Casimir bounds for Cr₅ as an open chain of 5

All 5 sites are Cr³⁺ (s = 3/2). H = Σ J Sᵢ·Sⱼ over 4 bonds (model values, cm⁻¹):
J = 12 on 1–2, 2–3, 3–4, 4–5
Bound E₀, the lowest of its 1024 energies, by splitting H into solvable pieces.

Bounds are rounded outwards (lower ones down, upper ones up). Gaps, the slack and its shares come from the printed numbers.

If H is a sum of pieces, E₀ is at least the sum of their lowest eigenvalues. S(A) sums the spins on the sites A, so S(A)² = Σ s(s+1) + 2Σ Sᵢ·Sⱼ. Two such spins of sizes a and b, coupled to c (written a ⊗ b → c), have S(A)·S(B) = [c(c+1) − a(a+1) − b(b+1)]/2. Images are under (1 5)(2 4).

Minimizing each bond, E₀ ≥ −4×12×(3/2)×(3/2 + 1) = −180. That would need S₂·S(1,3) = −2×3.75 = −7.5, below its minimum −6.

A star is a site with some of its neighbours. A linear program shares the couplings among stars:
  12 S₂·S(1,3) ≥ −12×(3/2)×(3 + 1) = −72; likewise S₄·S(3,5)
So E₀ ≥ −2×72 = −144.

Any state's mean energy bounds E₀ from above. A collinear state with 2, 4 down satisfies every bond and gives −4×27 = −108. In a coupled state Sᵢ acts as gᵢS(A) (projection theorem), with g = 1 at first. Joining A to B adds the energy K times the product S(A)·S(B), where K = Σ J gᵢgⱼ over the bonds between them:
  Align S(1,3) to 3: g = 1/2.
  S(1,3) with S₂, 3 ⊗ 3/2 → 3/2: product (3.75 − 12 − 3.75)/2 = −6, K = 2×12×(1/2) = 12, energy −72; g scales by (12 − 6)/3.75 = 8/5 and −3/5.
  S(1,2,3) with S₅, 3/2 ⊗ 3/2 → 3: product (12 − 3.75 − 3.75)/2 = 2.25, K = 0, energy 0; g scales by 1/2 and 1/2.
  S(1,2,3,5) with S₄, 3 ⊗ 3/2 → 3/2: product (3.75 − 12 − 3.75)/2 = −6, K = 12×(2/5) + 12×(1/2) = 10.8, energy −64.8.
So E₀ ≤ −72 − 64.8 = −136.8, with S = 3/2.

method | certified E₀ | relative gap to −140.61
4 bonds | ≥ −180.00 | 28%
+ 3 stars | ≥ −144.00 | 2.4%
+ mixtures of S(A)², S(B)², S(A)·S(B) (<0.1 s) | ≥ −144.00 | 2.4%
SDP, ⟨O†O⟩ ≥ 0 for O linear in the spins (6 moments, <0.1 s) | ≥ −180.01 | 28%
SDP, O quadratic (37 moments, <0.1 s) | ≥ −141.06 | 0.32%
collinear | ≤ −108.00 | 23%
coupled | ≤ −136.80 | 2.7%
diagonalization (blocks ≤ 36, <0.1 s) | −140.62 to −140.61 | 0

Uncertified ⟨Sᵢ·Sⱼ⟩, averaged over images, in the ground state (coupled state in brackets): −3.12 (−3.00) on 1–2, −2.74 (−2.70) on 2–3. The last split's slack, −140.61 + 144 = 3.39, divides among its pieces by how far their means in that state (from unrounded correlations) exceed their minima:
piece | mean | minimum | share with images
12 S₂·S(1,3) | −70.31 | −72 | 100%

Diagonalization finds S = 3/2 for the ground state. It puts other total spins, led by 1/2, above −130.25, so at least 10.36 cm⁻¹ higher.